He⁺ in a spherical cavity with a metal wall: local-energy bounds

In atomic units, H = −½∇² − 2/r + 2 − 0.5/(1 − r²) acts in the 3D continuum region r < 1, with ψ = 0 at r = 1. The last two terms are the potentials of the charge that the nucleus and the electron induce on the grounded wall. Bound E, the lowest level with ℓ = 1, from both sides. Levels are counted within that sector.

Bounds are rounded outwards (lower ones down, upper ones up). Gaps come from the printed numbers.

Put r = x and write the radial function as r f(x). On 0 < x < 1,
  Hf = [−(x − x³)f″ − (4 − 4x²)f′ − (4 − 3x − 4x² + 4x³)f]/(2x − 2x³).
The boundary condition is f(1) = 0. If f > 0 inside, E lies between the extremes of the local energy e = Hf/f (Barta). For e to stay finite, f needs f′(0) = −f(0) (the cusp) and f″(1) = −(7/2)f′(1).

For f = a₀ + a₁x + a₂x² + a₃x³ that means a₀ + a₁ = 0, a₀ + a₁ + a₂ + a₃ = 0 and 7a₁ + 18a₂ + 33a₃ = 0, so f = 15 − 15x − 7x² + 7x³ = (1 − x)(15 − 7x²). Then e = (175 + 207x − 28x³)/(30 + 30x − 14x² − 14x³), which is least at x = 0 and greatest at x = 1, so 35/6 ≤ E ≤ 11.0625.

Degree 4 allows:
  f = (1 − x)(9 − 8x² + 3x³) = 9 − 9x − 8x² + 11x³ − 3x⁴,
  f′ = −9 − 16x + 33x² − 12x³,
  f″ = −16 + 66x − 36x²,
  (2x − 2x³)·Hf = 143x − 193x² − 136x³ + 247x⁴ − 17x⁵ − 56x⁶ + 12x⁷,
  e = (143 + 93x − 93x² − 32x³ + 12x⁴)/(18 + 18x − 16x² − 10x³ + 6x⁴).
Expand both polynomials in x^j(1 − x)^(4 − j):
j | numerator | denominator | ratio
0 | 143 | 18 | 7.944
1 | 665 | 90 | 7.389
2 | 1044 | 146 | 7.151
3 | 633 | 84 | 7.536
4 | 123 | 16 | 7.688
The denominators are positive, so f has no other zero and e is a weighted mean of the ratios. Rows 2 and 0, rounded outwards, prove 7.150 ≤ E ≤ 7.945. Subdivision sharpens that to 7.367 ≤ E ≤ 7.945, with e least near x = 0.49.

Degree 8 does better:
  f = (1 − x)(4152 − 3255x² + 198x³ + 934x⁴ − 48x⁵ − 187x⁶ + 46x⁷) = 4152 − 4152x − 3255x² + 3453x³ + 736x⁴ − 982x⁵ − 139x⁶ + 233x⁷ − 46x⁸,
  f′ = −4152 − 6510x + 10359x² + 2944x³ − 4910x⁴ − 834x⁵ + 1631x⁶ − 368x⁷,
  f″ = −6510 + 20718x + 8832x² − 19640x³ − 4170x⁴ + 9786x⁵ − 2576x⁶,
  (2x − 2x³)·Hf = 61614x − 61590x² − 109951x³ + 112437x⁴ + 61082x⁵ − 68848x⁶ − 11679x⁷ + 20565x⁸ − 2698x⁹ − 1116x¹⁰ + 184x¹¹,
  e = (61614 + 61638x − 48289x² − 45779x³ + 17813x⁴ + 12557x⁵ − 4378x⁶ − 748x⁷ + 184x⁸)/(8304 + 8304x − 6510x² − 6114x³ + 2264x⁴ + 1772x⁵ − 470x⁶ − 282x⁷ + 92x⁸).
Expand both polynomials in x^j(1 − x)^(8 − j):
j | numerator | denominator | ratio
0 | 61614 | 8304 | 7.419798
1 | 554550 | 74736 | 7.420119
2 | 2108369 | 284130 | 7.420438
3 | 4409269 | 594234 | 7.420089
4 | 5534893 | 745964 | 7.419786
5 | 4267953 | 575152 | 7.420565
6 | 1977636 | 266536 | 7.419771
7 | 505168 | 68080 | 7.420212
8 | 54612 | 7360 | 7.420109
Rows 6 and 5, rounded outwards, prove 7.419770 ≤ E ≤ 7.420566. Subdivision sharpens that to 7.419797 ≤ E ≤ 7.420166, with e least at x = 0.

The next level in the sector is Δ ≈ 18.6 higher. Polynomials fitted to flatten e about a numerical solution's energy, checked exactly, give:
degree | lower | upper | gap/Δ | seconds
5 | 7.33 | 7.51 | 0.0097 | 0.008
7 | 7.4188 | 7.4214 | 1.4e-4 | 0.01
9 | 7.420106 | 7.420126 | 1.1e-6 | 0.01
11 | 7.42011609 | 7.42011625 | 8.6e-9 | 0.02

At E ≈ 7.420 the eigenfunction's series begins 1 − x − 0.784x² + 0.832x³ + 0.177x⁴ − 0.239x⁵, and f/4152 begins 1 − x − 0.784x² + 0.832x³ + 0.177x⁴ − 0.237x⁵. The printed f of degree 8 has ⟨r⟩ ≈ 0.5762, against 0.5762 for the eigenfunction (both uncertified). Its bounds are 2.0e-5 Δ apart, while its mean energy agrees with E to 1e-8 Δ.

The sector's lowest level of H + gr² is concave in g, with slope ⟨r²⟩. Local-energy bounds put it above 7.455900 at g = 0.1, above 7.384296 at g = −0.1 and below 7.420117 at g = 0. The two chords give 0.35783 ≤ ⟨r²⟩ ≤ 0.35821.